A one-dimensional cluster A₂B₂C with contact forces

The real line holds two bosons A of mass 9, two bosons B of mass 4 and one particle C of mass 9. H = Σpᵢ²/2mᵢ + Σgᵢⱼδ(xᵢ − xⱼ) over ten pairs (ħ = 1), where g(AA) = −1, g(AB) = −4, g(AC) = 1, g(BB) = −2 and g(BC) = −3. Is A₂B₂C stable, and where is the bottom E of its spectrum?

Decimal bounds, including those on the margin of stability, are rounded outwards (lower ones down, upper ones up). Percentages come from the printed bounds.

A pair of reduced mass μ has the cusp exp(−κ|x|), with κ = −μg: κ(AA) = 1 × 9/2 = 9/2, κ(AB) = 4 × 36/13 = 144/13, κ(AC) = −1 × 9/2 = −9/2, κ(BB) = 2 × 2 = 4 and κ(BC) = 3 × 36/13 = 108/13. So A₂ is bound at −½ × 9/2 × 1 = −9/4, AB is bound at −½ × 144/13 × 4 = −288/13, B₂ is bound at −½ × 4 × 2 = −4 and BC is bound at −½ × 108/13 × 3 = −162/13.

Hall–Post: the internal kinetic energy is the sum of the pairs' relative ones with weights (mᵢ + mⱼ)/35, and each weight divides that pair's energy. Dropping the AC repulsion leaves E ≥ −(9/4)/(18/35) − 4 × (288/13)/(13/35) − 4/(8/35) − 2 × (162/13)/(13/35) = −442855/1352 ≥ −327.5555.

Barta: E is at least the least Hψ/ψ of any positive ψ. The product ψ of the ten cusps cancels every δ, and decays in each gap at the rate a = Σκ of the pairs spanning it. With vᵢ = −∂ᵢ ln ψ/mᵢ, the 16 orderings up to reflection have
ordering | a | v | Hψ/ψ = −Σ½mv² | probability, rounded to sum to 1
AABBC | 288/13, 459/13, 331/13, 99/13 | −32/13, −19/13, 32/13, 58/13, 11/13 | −15553/169 | 0.1807
AABCB | 288/13, 459/13, 331/13, 448/13 | −32/13, −19/13, 32/13, −1, 112/13 | −34129/169 | 0.0399
AACBB | 288/13, 459/13, 792/13, 448/13 | −32/13, −19/13, −37/13, 86/13, 112/13 | −4021/13 | 0.0167
ABABC | 288/13, 448/13, 331/13, 99/13 | −32/13, −40/13, 1, 58/13, 11/13 | −15841/169 | 0.1852
ABACB | 288/13, 448/13, 331/13, 448/13 | −32/13, −40/13, 1, −1, 112/13 | −34417/169 | 0.0409
ABBAC | 288/13, 448/13, 504/13, 99/13 | −32/13, −40/13, −14/13, 45/13, 11/13 | −17857/169 | 0.1216
ABBCA | 288/13, 448/13, 504/13, 288/13 | −32/13, −40/13, −14/13, 24/13, 32/13 | −15400/169 | 0.0418
ABCAB | 288/13, 448/13, 448/13, 448/13 | −32/13, −40/13, 0, 0, 112/13 | −32896/169 | 0.0302
ABCBA | 288/13, 448/13, 448/13, 288/13 | −32/13, −40/13, 0, 40/13, 32/13 | −15616/169 | 0.0235
ACABB | 288/13, 504/13, 792/13, 448/13 | −32/13, −24/13, −32/13, 86/13, 112/13 | −3976/13 | 0.0152
ACBAB | 288/13, 504/13, 448/13, 448/13 | −32/13, −24/13, 14/13, 0, 112/13 | −32680/169 | 0.0269
BAABC | 448/13, 448/13, 331/13, 99/13 | −112/13, 0, 1, 58/13, 11/13 | −33121/169 | 0.1190
BAACB | 448/13, 448/13, 331/13, 448/13 | −112/13, 0, 1, −1, 112/13 | −51697/169 | 0.0263
BABAC | 448/13, 448/13, 504/13, 99/13 | −112/13, 0, −14/13, 45/13, 11/13 | −35137/169 | 0.0782
BACAB | 448/13, 448/13, 448/13, 448/13 | −112/13, 0, 0, 0, 112/13 | −50176/169 | 0.0097
BBAAC | 448/13, 792/13, 504/13, 99/13 | −112/13, −86/13, 32/13, 45/13, 11/13 | −4165/13 | 0.0442
The least value, in BBAAC, proves E ≥ −4165/13 ≥ −320.3847. The probabilities go as 1/Πa, halved for ABCBA and BACAB with no separate mirror image, and averaging with their unrounded values gives E ≤ −154.7737.

The v need not be a gradient. Squaring ∂ᵢ + mᵢvᵢ proves E ≥ −max Σ½mv² whenever the separation speeds of two neighbours, before and after their exchange, add up to at least −2g: 2 for AA, 8 for AB, −2 for AC, 4 for BB and 6 for BC. The optimum rounds to this, with v reversed and negated in mirror images.
ordering | v | Σ½mv²
AABBC | −3.59, −2.59, 2.19, 4.19, 3.36 | 183.6905
AABCB | −2.99, −1.99, 2.01, 0.74, 7.57 | 183.2051
AACBB | −1.83, −0.83, −2.49, 4.78, 6.78 | 183.70415
ABABC | −4.4, −2.66, 0.56, 4.42, 3.05 | 183.61645
ABACB | −3.64, −2.2, 1.8, −0.32, 7.05 | 183.749
ABBAC | −4.51, −2.2, −0.2, 3.94, 1.63 | 183.1027
ABBCA | −4.5, −2.57, −0.57, 2.8, 3.11 | 183.78905
ABCAB | −3.64, −2.48, 0.7, 0.82, 7.29 | 183.443
ABCBA | −4.16, −2.63, 0, 2.63, 4.16 | 183.418
ACABB | −1.55, −1.66, −2, 4.88, 6.88 | 183.50905
ACBAB | −2.64, −2.42, 0.4, 1.52, 7.59 | 183.65
BAABC | −7.4, −1.14, −0.14, 4.26, 2.66 | 183.5918
BAACB | −6.59, −0.03, 0.97, −0.96, 6.64 | 183.4207
BABAC | −7.31, −1.62, −0.04, 3.56, 1.34 | 183.7966
BACAB | −6.77, 0.07, 0, −0.07, 6.77 | 183.3757
BBAAC | −6.75, −4.75, 1.67, 2.67, 0.78 | 183.6179
In BAABC, for instance, BA has 6.26 + 1.74 = 8 with ABABC, AA has 2 × 1 = 2, AB has 4.4 + 3.6 = 8 with BABAC and BC has −1.6 + 7.6 = 6 with BAACB. Hence E ≥ −183.7966.

For an upper bound, let the rate in a gap depend freely on the two groups that it separates: a = 30.2 for A–AB₂C, 30.2 for B–A₂BC, 17.5 for C–A₂B₂, 44.1 for A₂–B₂C, 40.3 for AB–ABC, 43.8 for AC–AB₂, 53.6 for B₂–A₂C and 34.1 for BC–A₂B.
ordering | probability, rounded to sum to 1 | v | Σ½mv² | contacts Σga
AABBC | 0.0982 | −151/45, −139/90, 2.5, 4.15, 35/18 | 125.4 | −30.2 − 176.4 − 68.2 − 52.5 = −327.3
AABCB | 0.0569 | −151/45, −139/90, 2.5, 13/30, 7.55 | 188.8 | −30.2 − 176.4 − 102.3 − 90.6 = −399.5
AACBB | 0.0362 | −151/45, −139/90, −19/18, 5.85, 7.55 | 248.9 | −30.2 + 44.1 − 160.8 − 60.4 = −207.3
ABABC | 0.1075 | −151/45, −2.525, 31/45, 4.15, 35/18 | 117.0 | −120.8 − 161.2 − 136.4 − 52.5 = −470.9
ABACB | 0.0623 | −151/45, −2.525, 31/45, 13/30, 7.55 | 180.4 | −120.8 − 161.2 + 34.1 − 90.6 = −338.5
ABBAC | 0.0837 | −151/45, −2.525, −0.875, 263/90, 35/18 | 120.4 | −120.8 − 80.6 − 175.2 + 17.5 = −359.1
ABBCA | 0.0485 | −151/45, −2.525, −0.875, 68/45, 151/45 | 125.9 | −120.8 − 80.6 − 131.4 + 30.2 = −302.6
ABCAB | 0.0527 | −151/45, −2.525, 0, 101/90, 7.55 | 183.1 | −120.8 − 120.9 + 40.3 − 120.8 = −322.2
ABCBA | 0.0263 | −151/45, −2.525, 0, 2.525, 151/45 | 126.8 | −120.8 − 120.9 − 120.9 − 120.8 = −483.4
ACABB | 0.0365 | −151/45, −68/45, −49/45, 5.85, 7.55 | 248.7 | 30.2 + 43.8 − 214.4 − 60.4 = −200.8
ACBAB | 0.0485 | −151/45, −68/45, 0.875, 101/90, 7.55 | 182.1 | 30.2 − 131.4 − 161.2 − 120.8 = −383.2
BAABC | 0.1075 | −7.55, −101/90, 31/45, 4.15, 35/18 | 173.3 | −120.8 − 40.3 − 136.4 − 52.5 = −350
BAACB | 0.0623 | −7.55, −101/90, 31/45, 13/30, 7.55 | 236.7 | −120.8 − 40.3 + 34.1 − 90.6 = −217.6
BABAC | 0.0837 | −7.55, −101/90, −0.875, 263/90, 35/18 | 176.6 | −120.8 − 161.2 − 175.2 + 17.5 = −439.7
BACAB | 0.0263 | −7.55, −101/90, 0, 101/90, 7.55 | 239.3 | −120.8 + 40.3 + 40.3 − 120.8 = −161
BBAAC | 0.0629 | −7.55, −5.85, 49/45, 263/90, 35/18 | 243.2 | −60.4 − 214.4 − 43.8 + 17.5 = −301.1
The unrounded entries give E ≤ −172.8781, and sums of 3, 8 and 24 such functions, with identical particles told apart and then symmetrized, give −174.2444, −175.7355 and −176.1369 (3.8 s).

Against E ≤ −176.1369, relative gaps are 86% for Hall–Post, 82% for Barta and 4.2% for the unrounded v, whose bound is −183.5534 (50 ms). Dropping the AC repulsion lowers that to −202.369. Uncertified, the optimum's multipliers (and the trial state) give probability 0.100 (0.108) to BAABC, 0.075 (0.097) to ABABC and 0.093 (0.088) to BABAC, the trial state's three likeliest orderings, while ⟨δ⟩ is 13.98 (14.97) for AA, 16.48 (16.07) for AB, 7.45 (9.17) for AC, 13.32 (12.93) for BB and 12.96 (12.07) for BC.

The same bound on the fragments gives thresholds of at least −146.8290 for C + A₂B₂, at least −98.2328 for A + AB₂C, at least −72.1513 for BC + A₂B, at least −71.4939 for B + A₂BC, at least −59.8033 for AC + AB₂, at least −58.1957 for AB + ABC, at least −39.3596 for A₂ + B₂C and at least −6.2501 for B₂ + A₂C. So A₂B₂C is stable, by at least 29.3079, or about 17% of |E|.